Five protons and nine neutrons in the 0g9/2 shell with J = 0 and J = 1 pairing: bounds on the lowest I = 10, T = 2 level

Five protons and nine neutrons occupy one j = 9/2 orbit, a finite basis of 20 states, as in the simplest model of ⁹⁴Rh on a ⁸⁰Zr core. In MeV,
H = −n₀ − 0.5 n₁,
where n_J counts the pairs of angular momentum J = 0, …, 9 (isospin 1 for even J, 0 for odd). Bound E, the lowest of the ten levels with total spin I = 10 and isospin T = 2.

After allowing for any numerical error, bounds are rounded outwards (lower ones down, upper ones up). Gaps and percentages come from the printed numbers.

⟨H⟩ depends only on the mean n_J ≥ 0, so minimizing it under any conditions that every state obeys bounds E from below. There are 14·13/2 = 91 pairs, so E ≥ 91·(−1) = −91. Written as a sum over pairs, T² fixes Y = n₀ + n₂ + n₄ + n₆ + n₈ at T(T + 1)/2 + 3·14·12/8 = 66. Likewise I² fixes X = 2 n₁ + 6 n₂ + 12 n₃ + 20 n₄ + 30 n₅ + 42 n₆ + 56 n₇ + 72 n₈ + 90 n₉ at I(I + 1) + 14·12·j(j + 1) = 110 + 4158 = 4268. These sum rules give −37.98, at n₀ ≈ 37.97, n₈ ≈ 28.03 and n₉ = 25.

The square of the rank-k multipole operator (k = 2, …, 9) can't be negative. Recoupled into pairs, it is G_k = 14 + 2 Σ R_k(J) n_J ≥ 0, with R_k(J) = −10(−1)^J{9/2 9/2 J; 9/2 9/2 k} (a 6j symbol). The isovector one (k ≥ 1) is G′_k = 42 + 2 (Σ_(J even) − 3 Σ_(J odd)) R_k(J) n_J ≥ 0. The six holes form pairs too. In a channel of w = 2J + 1 (singlet) or 3(2J + 1) (triplet) states, reordering the operators counts h_J = n_J + w(1 − 2·14/20) ≥ 0 of them, so n₀ ≥ 6/5, n₁ ≥ 6/5, n₂ ≥ 6, n₃ ≥ 14/5, n₄ ≥ 54/5, n₅ ≥ 22/5, n₆ ≥ 78/5, n₇ ≥ 6, n₈ ≥ 102/5 and n₉ ≥ 38/5. The SO(5) quasi-spin Casimir gives n₀ = [(14 − v)(12 − v)/4 + t(t + 1) − 6]/10 at seniority v and reduced isospin t. State counting allows (v, t) = (4, 2), (4, 1) and (6, 2), with n₀ = 2, 8/5 and 6/5, so n₀ ≤ 2.

Of these 28 inequalities the minimum violates 17. Each step imposes the violated one that raises the bound most. Only the closest runners-up are named, and bounds come from the unrounded minima.
1. G₅ = 14 − (858 n₀ + 338 n₁ − 247 n₂ − 387 n₃ − 17 n₄ + 339 n₅ + 104 n₆ − 376 n₇ + 204 n₈ − 36 n₉)/429 is −73.2 there. Imposing G₅ ≥ 0 gives E ≥ −12.93, at n₀ ≈ 12.93, n₂ ≈ 14.44, n₇ = 25 and n₈ ≈ 38.63. In its place, n₀ ≤ 2 would give −14.50, G₃ (which was −75) would give −20.47 and G′₉ (which was −34) would give −20.72.
2. Imposing n₀ ≤ 2 gives E ≥ −7.79, at n₀ = 2, n₁ ≈ 11.56, n₂ ≈ 16.90, n₇ ≈ 13.44 and n₈ ≈ 47.10. In its place, G₃ (which was −73) would give −7.98, G₉ (which was −28) would give −9.21 and n₅ ≥ 22/5 would give −9.51.
3. G₃ = 14 − (6006 n₀ + 4550 n₁ + 2093 n₂ − 555 n₃ − 2429 n₄ − 2709 n₅ − 1120 n₆ + 1568 n₇ + 2940 n₈ − 1764 n₉)/3003 is −72.4 there. Imposing G₃ ≥ 0 gives E ≥ −5.17, at n₀ = 2, n₁ = 19/3, n₂ ≈ 14.97, n₆ ≈ 34.81, n₈ ≈ 14.21 and n₉ = 56/3. In its place, G′₉ (which was −37) would give −5.69.
4. Imposing n₅ ≥ 22/5 gives E ≥ −3.73, at n₀ = 2, n₁ = 31/9, n₂ ≈ 17.58, n₅ = 22/5, n₆ ≈ 28.75, n₈ ≈ 17.67 and n₉ = 772/45. In its place, n₃ ≥ 14/5 would give −4.88.
5. Imposing n₃ ≥ 14/5 gives E ≥ −3.44, at n₀ = 2, n₁ = 43/15, n₂ ≈ 14.81, n₃ = 14/5, n₅ = 22/5, n₆ ≈ 29.26, n₈ ≈ 19.93 and n₉ = 224/15. In its place, n₄ ≥ 54/5 would give no gain.
6. Imposing n₄ ≥ 54/5 gains nothing, but moves the minimum to n₀ = 2, n₁ = 43/15, n₂ ≈ 12.58, n₃ = 14/5, n₄ = 54/5, n₅ = 22/5, n₆ ≈ 15.45, n₈ ≈ 25.17 and n₉ = 224/15.
7. Imposing n₆ ≥ 78/5 gains nothing, but moves the minimum to n₀ = 2, n₁ = 43/15, n₂ ≈ 12.43, n₃ = 14/5, n₄ = 54/5, n₅ = 22/5, n₆ = 78/5, n₇ ≈ 0.149, n₈ ≈ 25.17 and n₉ ≈ 14.78.
8. Imposing n₇ ≥ 6 gains nothing, but moves the minimum to n₀ = 2, n₁ = 43/15, n₂ ≈ 6.69, n₃ = 14/5, n₄ = 54/5, n₅ = 22/5, n₆ ≈ 21.60, n₇ = 6, n₈ ≈ 24.91 and n₉ = 134/15.
9. G′₂ = 42 + (66 n₀ − 174 n₁ + 43 n₂ − 69 n₃ + n₄ + 57 n₅ − 32 n₆ + 96 n₇ − 12 n₈ − 108 n₉)/33 is −0.11 there. Imposing G′₂ ≥ 0 gains nothing, but moves the minimum to n₀ = 2, n₁ = 43/15, n₂ = 20/3, n₃ = 14/5, n₄ = 54/5, n₅ = 22/5, n₆ ≈ 21.63, n₇ ≈ 6.03, n₈ ≈ 24.91 and n₉ ≈ 8.91.
Now all 28 hold, and n₆ ≥ 78/5 and n₇ ≥ 6 are no longer tight. The linear program's multipliers give a certificate, in which no term after the first is negative in this sector. Using Σ n_J = 91,
H = −103/30 + (13/72) G₅ + (31/66) (2 − n₀) + (13/360) G₃ + (65/198) h₅ + (13/126) h₃ + (7/33) (Y − 66) + (1/330) (X − 4268) ≥ −103/30.
Leaving out one group at a time, the linear program falls to −4.16 without the hole pairs, to −4.13 without seniority and to −4.10 without the odd-rank G_k, and can spare the G′_k or the even-rank G_k.

Trial states in this sector bound E from above. One of greatest G₂, with n_J ≈ 1.69, 1.60, 7.84, 3.02, 13.13, 4.69, 17.93, 6.38, 25.41, 9.31, gives E ≤ −2.49. The best I = 10, T = 2 vector in 39 determinants (40 ms), with n_J ≈ 1.97, 1.56, 7.40, 2.93, 12.72, 4.79, 18.58, 6.82, 25.33, 8.90, gives E ≤ −2.75. The best vector's excess of 0.69 MeV over −3.44 comes from the certificate's terms (multiplier times value in the unrounded state), led by (13/72)·2.62 for G₅ (69%), (65/198)·0.390 for h₅ (19%) and (13/360)·1.49 for G₃ (8%).

For O of the form a†a†a† (T1) or a†a†a (T2), the three-body terms of O†O + OO† ≥ 0 cancel, which leaves 49 matrix conditions on the n_J, of size ≤ 10. Another minimum of the linear program violates twelve, above all T2 at rank 5/2 and isospin 1/2. That one implies −27 n₀ − 87 n₁ + 54 n₂ − 16 n₃ + 13 n₄ + 73 n₅ − 21 n₆ + 82 n₇ − 13 n₈ − 37 n₉ ≥ 0, where step 9 has −140, and this cut alone gives −3.36. With all 49, a minimum (uncertified) has n_J ≈ 2.00, 2.18, 6.87, 2.80, 12.78, 4.45, 18.96, 6.64, 25.39, 8.93.
conditions | E ≥ | gap | time
sum rules | −37.98 | 5872% | <1 ms
linear program | −3.44 | 115% | 4 ms
+ T1 | −3.44 | 115% | 30 ms
+ T2 | −3.10 | 58% | 80 ms
Gaps to the upper bound are shares of the 0.60 MeV of binding below −2.15, the mean energy of all T = 2 states. So −3.10 ≤ E ≤ −2.75 MeV, with the lower bound from the T2 row, whose own certificate isn't printed.

For 14 nucleons and I = 10, each isospin has its own value of Y, and so its own two lower bounds and upper bound:
T | levels | linear program | + T1, T2 | E ≤
0 | 19 | −3.95 | −3.60 | −2.99
1 | 33 | −4.01 | −3.62 | −3.16
2 | 10 | −3.44 | −3.10 | −2.75
3 | 1 | −2.00 | −2.00 | −1.99
The best trial state has T = 1, but these figures don't exclude T = 0 as the lowest.